From DQG towards DQG+T1+T2, one inequality at a time: nitrophosphaethyne (CNO₂P) with C–N at 2.7 Å, (8e, 8o)

The model geometry is planar C2v, with these bond lengths in Å: C–P 1.56; C–N 1.37; each N–O 1.22. Angles: P–C–N 180°, O1–N–C 117°. From there C–N is set to 2.7 Å, the pieces moving rigidly. H is the Coulomb Hamiltonian of 8 electrons in the 8 natural orbitals of a ¹A₁ CASSCF/6-31G solution, with 18 inner orbitals (10 a₁, 3 b₁, 5 b₂) kept full. This finite model is defined by its integrals in double precision, and its lower bounds say nothing about the continuum.

Orbitals (C2v labels; main atomic weights):
1 (a₁): σ(N–O); O 2p 51%, N 2s 42%
2 (b₂): σ(N–O); O 2p 60%, N 2p 37%
3 (a₂): nonbonding π; O 2p 100%
4 (a₁): σ(C–N); C 2p 35%, O 2p 22%, N 2p 21%
5 (a₁): σ*(C–N); C 2p 32%, O 2p 21%, N 2p 20%
6 (b₁): π*(N–O); O 2p 52%, N 2p 43%
7 (a₁): σ*(N–O); O 2p 40%, N 2s 26%, N 2p 21%
8 (b₂): σ*(N–O); N 2p 46%, O 2p 35%

The determinant Φ with occupations |22220000⟩ lies at −582.1563 hartree. E is H's lowest singlet eigenvalue, in millihartree (mEh) from there, and −E will be called the correlation energy. Starting from the DQG lower bound, how much does each short violated inequality of type T1 or T2 buy?

Energy bounds are rounded outwards (lower ones down, upper ones up). The gaps and percentages that follow come from the printed numbers.

⟨H⟩ is linear in the one- and two-electron density matrices (the moments), so its minimum under conditions that every state obeys is a lower bound, here certified in interval arithmetic. The minimizing moments are called the optimum. With annihilators a, occupations n = a†a and their total N, ⟨B†B⟩ ≥ 0 for any linear combination B of monomials aa (D), a†a† (Q) or a†a (G). For aaa (T1) or a†aa (T2), the three-electron terms cancel in ⟨B†B + BB†⟩ ≥ 0. The moments are spin-invariant, and obey the sum rules ⟨X(N − 8)⟩ = ⟨XS_z⟩ = 0 for X = 1 or a†a.

Full CI (480 ¹A₁ functions) gives a state Ψ with the leading weights |22220000⟩ 0.664, |22202000⟩ 0.259, |22020200⟩ 0.031, |22002200⟩ 0.011, |21120110⟩ 0.0059, |11220011⟩ 0.0035 and occupations 1.985, 1.968, 1.896, 1.437, 0.563, 0.105, 0.026, 0.020. Ψ proves E ≤ −232.620 and is numerically exact, so a lower bound's gap to that is its own slack. DQG gives E ≥ −254.0, a gap of 9.2% of the correlation energy, and DQG+T1+T2 gives E ≥ −233.851 (0.53%, in 1.3 s). Each step below finds a few monomials that expose a violation in the last optimum, imposes the condition on all their combinations (a small block of its matrix), and minimizes again. Progress is given as a share of the way from DQG to DQG+T1+T2. Moments are uncertified, and those of the DQG optimum include the occupations 1.975, 1.963, 1.879, 1.434, 0.571, 0.118, 0.032, 0.027.

Step 1. The optimum violates T2 on orbitals 3 [nonbonding π], 5 [σ*(C–N)] and 6 [π*(N–O)]. For B = a†₅↓a₆↑a₃↑ (braces are anticommutators), {B†, B} = n₃↑(1−n₅↓)n₆↑ + (1−n₃↑)n₅↓(1−n₆↑) = n₅↓ − n₃↑n₅↓ + n₃↑n₆↑ − n₅↓n₆↑ has the mean 0.001 in Ψ, but −0.003 in that optimum. Then E ≥ −253.9, up by 0.1, and 0.5% of the way.

Step 2. The optimum violates T1 on orbitals 3 [nonbonding π], 4 [σ(C–N)], 5 [σ*(C–N)] and 6 [π*(N–O)]. Take B₁ = a₆↓a₅↑a₃↑ and B₂ = a₆↑a₄↓a₃↑.
rounded mean of | Ψ | after step 1
{B₁†, B₁} = n₃↑n₅↑n₆↓ + (1−n₃↑)(1−n₅↑)(1−n₆↓) = 1 − n₃↑ − n₅↑ − n₆↓ + n₃↑n₅↑ + n₃↑n₆↓ + n₅↑n₆↓ | 0.0082 | 0.0083
{B₂†, B₂} = n₃↑n₄↓n₆↑ + (1−n₃↑)(1−n₄↓)(1−n₆↑) | 0.0005 | 0.0003
{B₁†, B₂} = [n₃↑ + (1−n₃↑)]a†₅↑a†₆↓a₆↑a₄↓ = a†₅↑a†₆↓a₆↑a₄↓ | 0.0002 | 0.0073
In the last column the cross term's size exceeds the Cauchy–Schwarz limit √(0.0083×0.0003) = 0.0016. For B = B₁ − B₂, ⟨B†B + BB†⟩ = 0.0083 + 0.0003 − 2×0.0073 = −0.0060, against 0.0083 in Ψ. Then E ≥ −253.9, with no visible gain.

Step 3. The optimum violates T1 on orbitals 3 [nonbonding π] and 6 [π*(N–O)]. For B = a₆↑a₃↓a₃↑, {B†, B} = n₃↑n₃↓n₆↑ + (1−n₃↑)(1−n₃↓)(1−n₆↑) = 1 − n₃↑ − n₃↓ − n₆↑ + n₃↑n₃↓ + n₃↑n₆↑ + n₃↓n₆↑ has the mean 0.001 in Ψ, but −0.003 in that optimum. Then E ≥ −253.5, up by 0.4, and 2.5% of the way.

Step 4. The optimum violates T1 on orbitals 3 [nonbonding π], 4 [σ(C–N)], 5 [σ*(C–N)], 6 [π*(N–O)] and 8 [σ*(N–O)]. Take B₁ = a₈↓a₆↑a₅↑ and B₂ = a₅↑a₄↓a₃↑.
rounded mean of | Ψ | after step 3
{B₁†, B₁} = n₅↑n₆↑n₈↓ + (1−n₅↑)(1−n₆↑)(1−n₈↓) = 1 − n₅↑ − n₆↑ − n₈↓ + n₅↑n₆↑ + n₅↑n₈↓ + n₆↑n₈↓ | 0.6758 | 0.6679
{B₂†, B₂} = n₃↑n₄↓n₅↑ + (1−n₃↑)(1−n₄↓)(1−n₅↑) | 0.0027 | −0.0007
{B₁†, B₂} = [n₅↑ + (1−n₅↑)]a†₆↑a†₈↓a₄↓a₃↑ = a†₆↑a†₈↓a₄↓a₃↑ | 0.0204 | 0.0367
The last column's −0.0007 for B₂ is already impossible, and the cross term makes it worse. For B = B₁ − 11B₂, ⟨B†B + BB†⟩ = 0.6679 − 121×0.0007 − 22×0.0367 = −0.2242, against 0.5537 in Ψ. Then E ≥ −253.5, with no visible gain.

Step 5. The optimum violates T1 on orbitals 1 [σ(N–O)], 5 [σ*(C–N)], 6 [π*(N–O)] and 7 [σ*(N–O)]. Take B₁ = a₆↑a₅↑a₁↑ and B₂ = a₇↑a₆↑a₁↑.
rounded mean of | Ψ | after step 4
{B₁†, B₁} = n₁↑n₅↑n₆↑ + (1−n₁↑)(1−n₅↑)(1−n₆↑) = 1 − n₁↑ − n₅↑ − n₆↑ + n₁↑n₅↑ + n₁↑n₆↑ + n₅↑n₆↑ | 0.0187 | 0.0118
{B₂†, B₂} = n₁↑n₆↑n₇↑ + (1−n₁↑)(1−n₆↑)(1−n₇↑) | 0.0037 | 0.0003
{B₁†, B₂} = −[n₁↑n₆↑ − (1−n₁↑)(1−n₆↑)]a†₅↑a₇↑ = (1 − n₁↑ − n₆↑)a†₅↑a₇↑ | 0.0004 | 0.0063
In the last column the cross term's size exceeds the Cauchy–Schwarz limit √(0.0118×0.0003) = 0.0019. For B = B₁ − 2B₂, ⟨B†B + BB†⟩ = 0.0118 + 4×0.0003 − 4×0.0063 = −0.0122, against 0.0319 in Ψ. Then E ≥ −253.4, up by 0.1, and 3.0% of the way.

Step 6. The optimum violates T1 on orbitals 1, 2 [σ(N–O)], 3 [nonbonding π], 6 [π*(N–O)] and 7 [σ*(N–O)]. Take B₁ = a₆↑a₂↑a₁↑ and B₂ = a₇↑a₃↑a₁↑.
rounded mean of | Ψ | after step 5
{B₁†, B₁} = n₁↑n₂↑n₆↑ + (1−n₁↑)(1−n₂↑)(1−n₆↑) = 1 − n₁↑ − n₂↑ − n₆↑ + n₁↑n₂↑ + n₁↑n₆↑ + n₂↑n₆↑ | 0.0483 | 0.0519
{B₂†, B₂} = n₁↑n₃↑n₇↑ + (1−n₁↑)(1−n₃↑)(1−n₇↑) | 0.0062 | 0.0030
{B₁†, B₂} = [n₁↑ + (1−n₁↑)]a†₂↑a†₆↑a₇↑a₃↑ = a†₂↑a†₆↑a₇↑a₃↑ | 0.0133 | 0.0176
In the last column the cross term's size exceeds the Cauchy–Schwarz limit √(0.0519×0.0030) = 0.0125. For B = B₁ − 3B₂, ⟨B†B + BB†⟩ = 0.0519 + 9×0.0030 − 6×0.0176 = −0.0267, against 0.0243 in Ψ. Then E ≥ −253.2, up by 0.2, and 4.0% of the way.

Step 7. The optimum violates T1 on orbitals 1, 2 [σ(N–O)], 3 [nonbonding π], 6 [π*(N–O)] and 7 [σ*(N–O)]. Take B₁ = a₃↓a₂↑a₁↑ and B₂ = a₇↑a₆↓a₁↑.
rounded mean of | Ψ | after step 6
{B₁†, B₁} = n₁↑n₂↑n₃↓ + (1−n₁↑)(1−n₂↑)(1−n₃↓) = 1 − n₁↑ − n₂↑ − n₃↓ + n₁↑n₂↑ + n₁↑n₃↓ + n₂↑n₃↓ | 0.9305 | 0.9341
{B₂†, B₂} = n₁↑n₆↓n₇↑ + (1−n₁↑)(1−n₆↓)(1−n₇↑) | 0.0046 | 0.0009
{B₁†, B₂} = [n₁↑ + (1−n₁↑)]a†₂↑a†₃↓a₇↑a₆↓ = a†₂↑a†₃↓a₇↑a₆↓ | −0.0491 | −0.0583
In the last column the cross term's size exceeds the Cauchy–Schwarz limit √(0.9341×0.0009) = 0.0290. For B = B₁ + 11B₂, ⟨B†B + BB†⟩ = 0.9341 + 121×0.0009 − 22×0.0583 = −0.2396, against 0.4069 in Ψ. Then E ≥ −253.0, up by 0.2, and 5.0% of the way.

Step 8. The optimum violates T1 on orbitals 3 [nonbonding π], 4 [σ(C–N)], 5 [σ*(C–N)] and 6 [π*(N–O)]. Take B₁ = a₆↑a₄↓a₃↑ and B₂ = a₆↑a₅↓a₃↑.
rounded mean of | Ψ | after step 7
{B₁†, B₁} = n₃↑n₄↓n₆↑ + (1−n₃↑)(1−n₄↓)(1−n₆↑) = 1 − n₃↑ − n₄↓ − n₆↑ + n₃↑n₄↓ + n₃↑n₆↑ + n₄↓n₆↑ | 0.0005 | 0.0011
{B₂†, B₂} = n₃↑n₅↓n₆↑ + (1−n₃↑)(1−n₅↓)(1−n₆↑) | 0.0004 | 0.0000
{B₁†, B₂} = [n₃↑n₆↑ − (1−n₃↑)(1−n₆↑)]a†₄↓a₅↓ = −(1 − n₃↑ − n₆↑)a†₄↓a₅↓ | −0.0001 | −0.0034
In the last column B₂ has a mean square of about zero, which by Cauchy–Schwarz leaves no room for such a cross term. For B = B₁ + B₂, ⟨B†B + BB†⟩ = 0.0011 + 0.0000 − 2×0.0034 = −0.0057, against 0.0007 in Ψ. Then E ≥ −252.9, up by 0.1, and 5.5% of the way.

Some later steps, taken in the same way:
step | type | the block's lowest eigenvalue | E ≥ | of the way | gap over −E
10 | T2 | −0.0032 | −252.8 | 6.0% | 8.7%
15 | T1 | −0.0020 | −252.4 | 7.9% | 8.5%
20 | T2 | −0.0014 | −252.1 | 9.4% | 8.4%
30 | T2 | −0.0014 | −251.4 | 13% | 8.1%
40 | T2 | −0.0019 | −250.5 | 17% | 7.7%

At step 10, withdrawing the block of step 1, 2, 3, 4, 5, 6, 7 or 8 would cost under 0.1, 0.1, 0.3, under 0.1, under 0.1, 0.4, 0.2 or 0.1 mEh. After step 40, the whole matrices still have an eigenvalue of −0.0095 in T1 and −0.014 in T2.